The zero-point energy of springs on an infinite decorated chain of three sites per cell

Each site has a position x and a momentum p = −i∂/∂x. H is the sum of h over all shifts of the site numbers by multiples of 3. Enclose the ground-state energy per cell, e₀, for
  (a) 2h = p₁² + p₂² + p₃² + x₁² + x₂² + x₃² + (x₁ − x₂)² + (x₁ − x₃)² + 3(x₁ − x₄)² + 3(x₃ − x₄)²
  (b) 2h = p₁² + p₂² + p₃² + x₁² + 2x₂² + x₃² + (x₁ − x₂)² + (x₁ − x₃)² + (x₁ − x₄)² + 4(x₃ − x₄)²

Bounds are rounded outwards (lower ones down, upper ones up), and the rounded matrix W has its diagonal lowered where the proof needs it. Percentages come from the rounded numbers as printed.

(a) The potential is xᵀKx/2, with K = {K₁₁ = 12, K₁₂ = −1, K₁₃ = −1, K₁₄ = −3, K₂₂ = 2, K₃₃ = 5, K₃₄ = −3}, symmetric and periodic, with traces taken per cell. Dropping the springs gives e₀ ≥ 3/2 = 1.5, and a product of Gaussians gives e₀ ≤ ½Σ√Kᵢᵢ = √2/2 + √3 + √5/2 ≤ 3.5572. The exact answer is ½ tr √K, so let W be a rounded, symmetric √K. With A = ∇ + Wx and R = K − W², 2H = A†·A + ΣWᵢᵢ + xᵀRx. If R is diagonally dominant then R ⪰ 0, and ½ tr W is a lower bound. The energy of the state exp(−xᵀWx/2) exceeds that by ¼ tr(RW⁻¹), which is at most (tr R)/(4w) if W ⪰ w > 0.

Keeping only the diagonal and the bonds, take W = {W₁₁ = 3, W₁₂ = −0.2, W₁₃ = −0.2, W₁₄ = −0.5, W₂₂ = 1.2, W₃₃ = 1.8, W₃₄ = −0.6}.
Then R = {R₁₁ = 2.06, R₁₂ = −0.16, R₁₃ = −0.34, R₁₄ = −0.12, R₁₅ = −0.1, R₁₆ = −0.1, R₁₇ = −0.25, R₂₂ = 0.52, R₂₃ = −0.04, R₂₄ = −0.1, R₃₃ = 1.36, R₃₄ = −0.22, R₃₅ = −0.12, R₃₆ = −0.12, R₃₇ = −0.3}, whose diagonal dominates by 0, 0, 0. So e₀ ≥ 3. Gershgorin's discs give w = 1, and e₀ ≤ 3 + 3.94/(4·1) = 3.985, which does not improve on the earlier upper bound.

Keeping only the entries with |i − j| ≤ 6, take W = {W₁₁ = 3.14, W₁₂ = −0.22, W₁₃ = −0.24, W₁₄ = −0.48, W₁₅ = −0.02, W₁₆ = −0.04, W₁₇ = −0.04, W₂₂ = 1.3, W₂₃ = −0.02, W₂₄ = −0.02, W₃₃ = 1.98, W₃₄ = −0.58, W₃₅ = −0.04, W₃₆ = −0.04, W₃₇ = −0.06, W₃₉ = −0.02}.
Then R = {R₁₁ = 1.228, R₁₂ = −0.0704, R₁₃ = −0.1024, R₁₄ = −0.2164, R₁₅ = −0.028, R₁₆ = 0.0448, R₁₇ = −0.0172, R₁₈ = −0.02, R₁₉ = −0.0352, R₁,₁₀ = −0.0408, R₁,₁₁ = −0.0008, R₁,₁₂ = −0.0024, R₁,₁₃ = −0.0016, R₂₂ = 0.2588, R₂₃ = −0.0012, R₂₄ = −0.0316, R₂₅ = −0.0096, R₂₆ = −0.0152, R₂₇ = −0.0196, R₂₈ = −0.0004, R₂₉ = −0.0012, R₂,₁₀ = −0.0008, R₃₃ = 0.6744, R₃₄ = −0.198, R₃₅ = −0.0032, R₃₆ = −0.0276, R₃₇ = −0.0096, R₃₈ = −0.0268, R₃₉ = 0.04, R₃,₁₀ = −0.066, R₃,₁₁ = −0.002, R₃,₁₂ = −0.004, R₃,₁₃ = −0.0036, R₃,₁₅ = −0.0004}, whose diagonal dominates by 0.0428, 0.018, 0.0188. So e₀ ≥ 3.21. Gershgorin's discs give w = 0.88, and e₀ ≤ 3.21 + 2.1612/(4·0.88) ≤ 3.8240, which does not improve on the earlier upper bound.

Hence 3.21 ≤ e₀ ≤ 3.5572, a gap of 17% of the upper bound on what the springs add (3.5572 − 1.5 = 2.0572). Numerically (uncertified) e₀ ≈ 3.4325, so the lower bound has 64% of the slack.

(b) Now K = {K₁₁ = 9, K₁₂ = −1, K₁₃ = −1, K₁₄ = −1, K₂₂ = 3, K₃₃ = 6, K₃₄ = −4}. Without springs, e₀ ≥ 1 + √2/2 ≥ 1.7071, and a product of Gaussians gives e₀ ≤ ½Σ√Kᵢᵢ = 3/2 + √3/2 + √6/2 ≤ 3.5908.

Take W = {W₁₁ = 2.6, W₁₂ = −0.2, W₁₃ = −0.2, W₁₄ = −0.2, W₂₂ = 1.5, W₃₃ = 2, W₃₄ = −0.8}.
Then R = {R₁₁ = 1.44, R₁₂ = −0.18, R₁₃ = −0.24, R₁₄ = −0.12, R₁₅ = −0.04, R₁₆ = −0.04, R₁₇ = −0.04, R₂₂ = 0.71, R₂₃ = −0.04, R₂₄ = −0.04, R₃₃ = 1.32, R₃₄ = −0.36, R₃₅ = −0.16, R₃₆ = −0.16, R₃₇ = −0.16}, whose diagonal dominates by 0.06, 0.25, 0. So e₀ ≥ 3.05. Gershgorin's discs give w = 1, and e₀ ≤ 3.05 + 3.47/(4·1) = 3.9175, which does not improve on the earlier upper bound.

Take W = {W₁₁ = 2.76, W₁₂ = −0.22, W₁₃ = −0.24, W₁₄ = −0.22, W₁₅ = −0.02, W₁₆ = −0.02, W₁₇ = −0.02, W₂₂ = 1.64, W₂₃ = −0.02, W₂₄ = −0.02, W₃₃ = 2.2, W₃₄ = −0.8, W₃₅ = −0.04, W₃₆ = −0.04, W₃₇ = −0.04}.
Then R = {R₁₁ = 0.536, R₁₂ = −0.0776, R₁₃ = −0.0288, R₁₄ = −0.032, R₁₅ = 0.0292, R₁₆ = 0.0204, R₁₇ = 0.036, R₁₈ = −0.0096, R₁₉ = −0.01, R₁,₁₀ = −0.0096, R₁,₁₁ = −0.0004, R₁,₁₂ = −0.0004, R₁,₁₃ = −0.0004, R₂₂ = 0.2592, R₂₃ = 0.006, R₂₄ = 0.0216, R₂₅ = −0.0096, R₂₆ = −0.01, R₂₇ = −0.0096, R₂₈ = −0.0004, R₂₉ = −0.0004, R₂,₁₀ = −0.0004, R₃₃ = 0.4552, R₃₄ = −0.1144, R₃₅ = −0.0288, R₃₆ = −0.0536, R₃₇ = −0.0152, R₃₈ = −0.0264, R₃₉ = −0.0272, R₃,₁₀ = −0.0264, R₃,₁₁ = −0.0008, R₃,₁₂ = −0.0008, R₃,₁₃ = −0.0008}, whose diagonal dominates by 0.0152, 0.0184, 0.0032. So e₀ ≥ 3.3. Gershgorin's discs give w = 0.92, and e₀ ≤ 3.3 + 1.2504/(4·0.92) ≤ 3.6398, which does not improve on the earlier upper bound.

Hence 3.3 ≤ e₀ ≤ 3.5908, a gap of 15% of the upper bound on what the springs add (3.5908 − 1.7071 = 1.8837). Numerically e₀ ≈ 3.4391, so the upper bound has 52% of the slack.